He⁺ in an anisotropic trap, odd in z: finding a lower bound with a short, complete proof

An electron moves at distance r from a charge 2 fixed at the origin, and at distance ρ from the z axis. A harmonic trap centred on the origin has frequency 0.6 along z and 0.2 across. E is the lowest level with angular momentum 0 about the z axis that is odd in z. In atomic units
  H = −∇²/2 + V, with V = −2/r + ρ²/50 + 9z²/50.
A large variational calculation gives a computed E, which guides the searches but is not used in the proofs. The task is to prove a lower bound without a basis set, and to find an upper bound.

The configurations are 0 ≤ ρ ≤ r, and V = −2/r + 9r²/50 − 4ρ²/25. The lowest state is unique and has no nodes beyond those that its symmetry forces, so it is χ times a function of r and ρ, where χ = z. As ∇²χ = 0, ∇²(χf) = χΔf, where Δf = ∇²f + 2∇χ·∇f/χ. Then
  |∇r|² = 1, |∇ρ|² = 1, ∇r·∇ρ = ρ/r, Δr = 4/r, Δρ = 1/ρ.

The local energy of φ = χ exp(−S) is
  W = Hφ/φ = V + ΔS/2 − |∇S|²/2.
For any state ψ of this form, integration by parts gives ⟨ψ|H − W|ψ⟩ = ∫|∇ψ − ψ∇φ/φ|²/2 ≥ 0, so E ≥ inf W (Barta's inequality). Here S must be finite inside the region. It may have cusps, but no kink across a surface, which would add a delta function to W. To be checked by hand, the proof must be short, so allow at most 25 terms in the numerator of W minus a constant, as one fraction in r and ρ. Limits are for ε → 0⁺. Proved bounds are rounded outwards.

A beam search adds simple terms to S one at a time, within that limit, with constants sized from the variational calculation. At each step it keeps up to three forms of S, judged by their gap to the computed E and the length of the numerator, and in all it tries about 340. The steps below retrace the start of the winning form, and show in hindsight that all but the last fall short of the final bound. Each new term is compared with others that are picked afterwards, from those that do clearly worse, or from the best few of those that are too long for the search.

Start with S = αr, for which
  W = 2(α − 1)/r − α²/2 + 9r²/50 − 4ρ²/25.
A search over simple configurations finds one that bounds inf W from above.
  At r = 2, ρ = 2 (perpendicular to the axis), W is W₁ = −α²/2 + α − 23/25.
So inf W ≤ W₁ = −21/50 − (α − 1)²/2. Whatever the coefficients, that is at most −0.42.

Some candidates for a term βf, with all the coefficients optimized (computed):
  f | terms in the numerator | best β | inf W
  ln(2 + r²) | 10 | −0.59 | −0.41
  (r² − ρ²)/(5 + r²) | 21 | 0.60 | −0.26
  r² | 5 | 0.037 | −0.39
  ρ² | 5 | −0.093 | −0.24
  ρ³/(1 + r) | 26 | −0.10 | −0.26
  ρ⁴/(r³(3 + r)) | 26 | −0.47 | −0.28
Another candidate within the limit, r² − ρ², does better at this step. But the winning form has f = ρ², for which Δf = 4, so that S = αr + βρ² and
  W = 2(α − 1)/r + 2β − α²/2 − 2αβρ²/r + 9r²/50 − 2(25β² + 2)ρ²/25.
A search over simple configurations finds a few that bound inf W from above.
  At r = 1/ε, ρ = 1/ε (far away, perpendicular to the axis), ε²W tends to C₁ = 1/50 − 2β², which must not be negative.
  At r = 2, ρ = 2 (perpendicular to the axis), W is W₁ = −α²/2 − 4αβ − 8β² + α + 2β − 23/25.
So inf W ≤ W₁ + 3C₁ = −α²/2 − 4αβ − 14β² + α + 2β − 43/50 = −29/150 − (α + 4β − 1)²/2 − (6β + 1)²/6. Whatever the coefficients, that is at most −0.19.

Some candidates for a term γf, with all the coefficients optimized (computed):
  f | terms in the numerator | best γ | inf W
  ρ³/(1 + r)² | 38 | −0.068 | −0.230
  ρ²/(r(3 + r)) | 21 | no gain (meaning under about 1% of what is left to gain)
  ρ²/r | 9 | no gain
  r² | 6 | 0.16 | −0.112
  ln(3 + r² − ρ²) | 19 | 0.49 | −0.177
  ρ⁴/(1 + r)³ | 36 | −0.032 | −0.232
  (r² − ρ²)²/r² | 12 | −0.0042 | −0.237
The winning form has f = r², for which Δf = 10, so that S = αr + βρ² + γr².
The winning form has one more term, (r² − ρ²)/(5 + r²), which raises inf W to about −0.054 (computed). But no short proof is found beyond this step, so stop here.
This step's optimum has α ≈ 1.00, β ≈ −0.109 and γ ≈ 0.164. To leave room to round the coefficients, aim for E ≥ −0.12.

Round the coefficients to fractions one at a time, optimizing the rest again. Repeat with larger denominators, and keep the shortest proof found. With S = r − 11ρ²/100 + 33r²/200,
  ∂S/∂r = 1 + 33r/100
  ∂S/∂ρ = −11ρ/50
  ΔS = 4/r + 121/100
Multiply W + 0.12 by D = 20000r, which is positive, one part at a time:
  D(V + 0.12) = −40000 + 2400r + 3600r³ − 3200rρ²
  DΔS/2 = 40000 + 12100r
  D|∇S|²/2 = r(100 + 33r)² − 44ρ²(100 + 33r) + 484rρ²
    = 10000r + 6600r² − 4400ρ² + 1089r³ − 968rρ²
  N = D(W + 0.12) = 4500r − 6600r² + 4400ρ² + 2511r³ − 2232rρ²
Put ρ = rv, with r ≥ 0 and 0 ≤ v ≤ 1. Then
  N = rN₁
  N₁ = 4500 − 6600r + 2511r² + 4400rv² − 2232r²v²
    Its terms come closest to cancelling near r = 4.1, v² = 1, so try simple squares, including some that are small there, and choose among them by linear programming:
    = 275(4 − 3r + 2rv²)² + 4r²(1 − v²)(8 + 275v²) + 100 + 4r²
In the final forms, every term is a product of squares and of factors that are nonnegative in the allowed ranges, so W ≥ −0.12 everywhere, and E ≥ −0.12.

For an upper bound, try ψ = χP exp(−S), with S = αr and P a polynomial. With the parameters optimized (computed), a constant polynomial gives 0.0116.
For one more term in it, eight candidates are tried. The best, and a few of those that do clearly worse, would give:
  ρ²: 0.0006
  r³: −0.0072
  rρ²: 0.0116
  r² − ρ²: −0.0252
Keep r² − ρ².
The other seven are tried for the next term, and are listed in the same way:
  ρ⁴: −0.0253
  r: −0.0381
  r⁴: −0.0265
  ρ²: −0.0295
  rρ²: −0.0295
Keep r.

Take S = 5r/3 and P = 6 − 2(r² − ρ²) + 7r. By the variational principle E ≤ ⟨WP² + |∇P|²/2⟩/⟨P²⟩, where ⟨X⟩ is the mean of X with weight |χ|² exp(−2S). Here
  W = V + ΔS/2 − |∇S|²/2 = 4/(3r) − 25/18 + 9r²/50 − 4ρ²/25
  P² = 36 + 84r + 25r² + 24ρ² − 28r³ + 28rρ² + 4r⁴ − 8r²ρ² + 4ρ⁴
  |∇P|²/2 = 49/2 − 28r + 28ρ²/r + 8r² − 8ρ²
Averaged over directions with weight |χ|², ρ² → 2r²/5, ρ⁴ → 8r⁴/35 and ρ⁶ → 16r⁶/105. The radial integral has the weight r⁴, with r from 0 to ∞. Every integrand is then a polynomial times an exponential, and ∫rⁿ exp(−kr) = n!/kⁿ⁺¹.
With the exact means, ⟨P²⟩ ≈ 183.5 and ⟨WP² + |∇P|²/2⟩ ≈ −6.948, which proves E ≤ −0.0378.

Together, −0.12 ≤ E ≤ −0.0378, a window of 0.0822.